Bound states of a network with twelve attractive vertices and one lead

The wires are IL, JL of length 1; AB, AF, AK, BC, BD, CE, CM, DF, EG, FH, FI, HJ, JK, LM of length 2. A half-infinite lead starts at C. A continuous ψ has the energy ∫ψ′² + Σαψ(vertex)², with α = −1 at A, B, C, D, E, F, G, H, I, K, L and M; α = 0 at J. Count the levels λ = −κ² below the continuum, and bound them.

Bounds on λ and κ are rounded outwards (lower ones down, upper ones up), and for the supersolution κ coth κℓ is rounded down and κ/sinh κℓ up. Percentages and factors come from the printed bounds, and are rounded up.

For given vertex values, named after the vertices, the least energy is approached with ψ linear on the wires and nearly constant on the leads:

A²/2 + B²/2 + C²/2 + F² − G²/2 + I²/2 + 2J² + 3L²/2 − AB − AF − AK − BC − BD − CE − CM − DF − EG − FH − FI − HJ − 2IL − JK − 2JL − LM
= −(1/2)(G + E)² + (1/2)(E − C)² + (1/2)(I − F − 2L)² + (1/2)(A − B − F − K)² + 2(J − H/4 − K/4 − L/2)² − (1/8)(H + 4F + K + 2L)² − (1/2)(K + B)² − (1/2)(L + M)² + (1/2)(M − C)² − (1/2)(C + B)² + (B − D/2 − F/2)² − (1/4)(D + 3F)² + 4F².

With six negative squares, there are exactly six negative levels.

Cutting every wire at its midpoint lowers all levels, and forcing ψ = 0 at a vertex's neighbours raises the lowest. Either way, each attractive vertex is left at the centre of a star, whose κ solves one equation.

vertex | cut star | pinned star
A, B | κ[3 tanh(κ)] = 1, κ ≤ 0.612 | unbound: Σ1/ℓ = 3/2 ≥ 1
C | κ[1 + 3 tanh(κ)] = 1, κ ≤ 0.445 | unbound: Σ1/ℓ = 3/2 ≥ 1
D, E, H, K, M | κ[2 tanh(κ)] = 1, κ ≤ 0.772 | unbound: Σ1/ℓ = 1 ≥ 1
F | κ[4 tanh(κ)] = 1, κ ≤ 0.522 | unbound: Σ1/ℓ = 2 ≥ 1
G | κ[tanh(κ)] = 1, κ ≤ 1.2 | κ[coth(2κ)] = 1, κ ≥ 0.957
I | κ[tanh(κ/2) + tanh(κ)] = 1, κ ≤ 0.888 | unbound: Σ1/ℓ = 3/2 ≥ 1
L | κ[2 tanh(κ/2) + tanh(κ)] = 1, κ ≤ 0.745 | unbound: Σ1/ℓ = 5/2 ≥ 1

So −1.44 ≤ λ₁ ≤ −0.915.

For given vertex values, the least energy plus κ²∫ψ² is a quadratic form. Its matrix Q has the diagonal α + κ×(leads) + Σκ coth κℓ and the off-diagonals −κ/sinh κℓ. At κ = 1.04, (κ coth κℓ, κ/sinh κℓ) is (1.336, 0.841) for ℓ = 1; (1.072, 0.264) for ℓ = 2. Rounded down and applied to (1, 1, 1, 1, 5, 1, 20, 1, 1, 1, 1, 1, 1), Q gives

A: 2.216×1 − 0.264×(1 + 1 + 1) = 1.424
B: 2.216×1 − 0.264×(1 + 1 + 1) = 1.424
C: 3.256×1 − 0.264×(1 + 5 + 1) = 1.408
D: 1.144×1 − 0.264×(1 + 1) = 0.616
E: 1.144×5 − 0.264×(1 + 20) = 0.176
F: 3.288×1 − 0.264×(1 + 1 + 1 + 1) = 2.232
G: 0.072×20 − 0.264×5 = 0.12
H: 1.144×1 − 0.264×(1 + 1) = 0.616
I: 1.408×1 − 0.264×1 − 0.841×1 = 0.303
J: 3.480×1 − 0.264×(1 + 1) − 0.841×1 = 2.111
K: 1.144×1 − 0.264×(1 + 1) = 0.616
L: 2.744×1 − 0.841×(1 + 1) − 0.264×1 = 0.798
M: 1.144×1 − 0.264×(1 + 1) = 0.616

Such a positive vector with no negative row (a supersolution) makes Q positive semidefinite, so λ₁ ≥ −1.0816. In general Q has one negative pivot for each level below −κ². Take the pivots from A to M.

At κ = 1.031 they are 2.19, 2.16, 3.19, 1.10, 1.11, 3.16, 0.00074, 1.11, 1.37, 3.40, 1.08, 2.00, 1.03, and at 1.03 the negative one is G's −0.00041, so −1.0630 ≤ λ₁ ≤ −1.0609.
At κ = 0.669 they are 1.30, 1.19, 1.85, 0.409, 0.458, 1.53, −0.543, 0.443, 0.801, 2.35, 0.318, 0.365, 0.0026, and at 0.668 the negative ones are G's −0.55 and M's −0.016, so −0.4476 ≤ λ₂ ≤ −0.4462.
At κ = 0.524 they are 1.01, 0.839, 1.33, 0.10, 0.166, −2.06, −0.962, 0.465, 0.851, 2.04, 0.271, 0.405, 0.0011, and at 0.523 the negative ones are F's −2.2, G's −0.97 and M's −0.0061, so −0.2746 ≤ λ₃ ≤ −0.2735.
At κ = 0.453 they are 0.890, 0.674, 1.06, −0.101, 0.216, 2.96, −1.86, 0.216, 0.645, 1.43, 0.054, −0.761, 0.0024, and at 0.452 the negative ones are D's −0.10, G's −1.9, L's −0.81 and M's −0.0070, so −0.20521 ≤ λ₄ ≤ −0.20430.
At κ = 0.402 they are 0.810, 0.560, 0.851, −0.308, 0.087, 1.36, −5.12, 0.128, 0.528, 0.525, −0.127, −1.03, 0.0055, and at 0.401 the negative ones are D's −0.31, G's −5.3, K's −0.14, L's −1.1 and M's −0.012, so −0.16161 ≤ λ₅ ≤ −0.16080.
At κ = 0.141 they are 0.540, 0.088, −2.08, 0.930, −0.318, 1.66, 0.086, −0.453, 0.548, 2.07, −0.511, −0.288, 0.030, and at 0.14 the negative ones are C's −2.1, E's −0.32, H's −0.46, K's −0.51, L's −0.29 and M's −0.0043, so −0.01989 ≤ λ₆ ≤ −0.01960.

Against those upper bounds, κ² of the deepest cut stars overstates the binding energies by at most 36%, 77%, a factor of 2.2, a factor of 3.0, a factor of 3.8 and a factor of 31, and the supersolution, with κ set just above the numerical ground state's, overstates the first by at most 2.0%.

With R the inverse of the zero-energy form's matrix, changing one α by −1/Rᵥᵥ makes that form singular, and a level passes through zero.

vertex | α | Rᵥᵥ | the count becomes
A | −1 | 1/4 | 7 for α < −5
B | −1 | 1/4 | 7 for α < −5
C | −1 | −7/4 | 5 for α ≥ −3/7 ≈ −0.429
D | −1 | −7/4 | 5 for α ≥ −3/7 ≈ −0.429
E | −1 | 1/4 | 7 for α < −5
F | −1 | 1/4 | 7 for α < −5
G | −1 | −7/4 | 5 for α ≥ −3/7 ≈ −0.429
H | −1 | −63/4 | 5 for α ≥ −59/63 ≈ −0.937
I | −1 | −23/4 | 5 for α ≥ −19/23 ≈ −0.826
J | 0 | 1/4 | 7 for α < −4
K | −1 | −7/4 | 5 for α ≥ −3/7 ≈ −0.429
L | −1 | −7/4 | 5 for α ≥ −3/7 ≈ −0.429
M | −1 | 1/4 | 7 for α < −5